The 4fσ level of LiH³⁺ at R = 8 bohr

An electron in ℝ³ has H = −½Δ − 3/r_A − 1/r_B in atomic units, with A and B fixed 8 apart. In ξ = (r_A+r_B)/8 and η = (r_B−r_A)/8, 4fσ has axial angular momentum m = 0, no node in ξ and 3 nodes in η. We enclose the 4fσ eigenvalue E.

Bounds are rounded outwards (lower ones down, upper ones up). Gaps and percentages come from the printed numbers, unless stated otherwise.

At R = 0 the level is the 4f state of charge 4, at −1/2. 1sσ, 2pσ, 3dσ and 4fσ never cross, so at large R they end at −9/2 (n = 1 on A), −9/8 (n = 2 on A), −1/2 (n = 1 on B) and −1/2 (n = 3 on A) (in a tie B's state is lower, as it feels the larger neighbour), 4fσ with parabolic numbers n₁ = 0, n₂ = 2. The multipole series −1/2 − 1/R − 3/R² − 8/R³ estimates −0.6875, without proof.

With E = −(1/32)p², 2r_Ar_B(H−E) splits into
X = −∂(ξ²−1)∂ + p²(ξ²−1) − 32ξ on ξ > 1 and Y = −∂(1−η²)∂ + p²(1−η²) − 16η on |η| < 1.
Let α be X's lowest eigenvalue, and β Y's fourth. Both grow with p, and they cancel at the p of 4fσ. So any p and λ with α ≥ λ ≥ −β prove E ≥ −(1/32)p², and the reverse inequalities prove the reverse.

For a lower bound take p = 4.7 and λ = −25.45, and put ν = 32/2p = 160/47 and x = 9.4(ξ−1). Expand in Laguerre functions, f = e^(−x/2) Σ cₖLₖ(x). X is the diagonal 18.8(k+1/2) − ν(ν−1) − 32, plus D†D with D = x d/dx + x/2 − 113/47. D†D is a sum of squares that link neighbouring k. Dropping the squares that reach k ≥ 2 can only lower X + 25.45. It leaves a diagonal tail ≥ 32.2 and this form, exact in the proof and rounded here:
−5.335c₀² + 13.47c₁² + (2.404c₀ + c₁)².
Gaussian elimination, here and below on the exact form, gives the pivots 0.446 (c₀), 1.50 (c₁). Each negative one counts an eigenvalue under λ, and with no negative pivot, α ≥ −25.45.

On series Σ (2l+1)uₗPₗ(η) of Legendre polynomials, Y − 25.45 has the form Σ [(2l+1)(l²+l−41.45)uₗ² + 16(l+1)(uₗ−uₗ₊₁)² + 22.09(l+1)(l+2)(uₗ−uₗ₊₂)²/(2l+3)]. Dropping the squares that reach l ≥ 9 leaves a tail ≥ 48.55 and this symmetric 9×9 band matrix:
l | diagonal | to l+1 | to l+2 | pivot
0 | −10.72 | −16 | −14.73 | −10.7
1 | −43.84 | −32 | −26.51 | −20.0
2 | −44.65 | −48 | −37.87 | −19.4
3 | −18.55 | −64 | −49.09 | 78.7
4 | 49.06 | −80 | −60.25 | 123
5 | 170.5 | −96 | −71.37 | 90.8
6 | 357.9 | −112 | −82.47 | 130
7 | 529.6 | −128 | – | 110
8 | 729.8 | – | – | 37.2
With 3 negative pivots, β ≥ 25.45 and E ≥ −(1/32)(4.7)² ≥ −0.691.

For an upper bound keep every square, but set the coefficients with k ≥ 2 or l ≥ 9 to zero, which can only raise α and β. At p = 4.66, λ = −25.4 and ν = 800/233, X + 25.4 gives
−5.635c₀² + 13.00c₁² + (2.433c₀ + c₁)² + (1.433c₁)²,
which is about −1.2 at (c₀, c₁) = (5, −1), so α < −25.4. Y − 25.4 gives Σ [(2l+1)(l²+l−41.4)uₗ² + 16(l+1)(uₗ−uₗ₊₁)² + 21.7156(l+1)(l+2)(uₗ−uₗ₊₂)²/(2l+3)]:
l | diagonal | to l+1 | to l+2 | pivot
0 | −10.92 | −16 | −14.48 | −10.9
1 | −44.14 | −32 | −26.06 | −20.7
2 | −45.30 | −48 | −37.23 | −20.5
3 | −19.48 | −64 | −48.26 | 71.1
4 | 47.85 | −80 | −59.22 | 115
5 | 169.0 | −96 | −70.16 | 79.5
6 | 356.1 | −112 | −81.07 | 87.8
7 | 621.1 | −128 | – | −61.3
8 | 976.1 | – | – | 2828
With 4 negative pivots, β < 25.4 and E < −0.678.

Keeping N Laguerre and L Legendre terms, and tuning p, gives these bounds on E. The spreads are the distances between the two bounds on α, and on β, at the true p.
N | L | α spread | β spread | lower | upper | gap/(−E) | time
0 | 0 | – | – | −10.1 | none | – | 8 ms
2 | 5 | 0.05 | 8 | −1.09 | −0.59 | 73% | 10 ms
2 | 7 | 0.05 | 2 | −0.744 | −0.672 | 11% | 8 ms
2 | 9 | 0.05 | 0.1 | −0.6887 | −0.6839 | 0.70% | 7 ms
3 | 11 | 2×10⁻⁵ | 0.001 | −0.684486 | −0.684452 | 0.0050% | 9 ms
3 | 13 | 2×10⁻⁵ | 4×10⁻⁶ | −0.68445537 | −0.68445447 | 0.00013% | 8 ms
4 | 15 | 2×10⁻⁸ | 7×10⁻⁹ | −0.68445459395 | −0.68445459306 | 1.3×10⁻⁷% | 9 ms
The first row, with no squares, solves 2p + 16/p − 256/p² = 36. With long cuts but one whole group of squares omitted, the bound is −2.48 without p²(1−η²) (262% too low), −1.48 without 16(1−η) (116% too low) and −0.820 without D†D (20% too low). The estimate −0.6875 was 0.44% too low.

Uncertified, the eigenfunctions of X and Y for 4fσ have ⟨ξ⟩ = 1.144, ⟨ξ²⟩ = 1.328, ⟨η⟩ = 0.100 and ⟨η²⟩ = 0.342. So ⟨1/r_A⟩ = (1/4)(1.144 + 0.100)/(1.328 − 0.342) = 0.315, ⟨1/r_B⟩ = (1/4)(1.144 − 0.100)/(1.328 − 0.342) = 0.265. Their unrounded values give ⟨−½Δ⟩ = 0.526 and, by the virial theorem, dE/dR = 0.020.

Stretching LiH³⁺ in 4fσ, cuts that reach a gap of 0.01% before rounding give:
R | p | N | L | E
4 | 2.2 | 4 | 9 | [−0.62817, −0.62816]
8 | 4.7 | 3 | 11 | [−0.68449, −0.68445]
12 | 6.6 | 3 | 13 | [−0.61180, −0.61176]
20 | 11 | 3 | 16 | [−0.55881, −0.55875]
30 | 16 | 3 | 20 | [−0.53703, −0.53700]
60 | 31 | 2 | 27 | [−0.51758, −0.51753]
At R = 8 the level is below both its limits, so neither −1/2 nor −1/2 bounds it from below.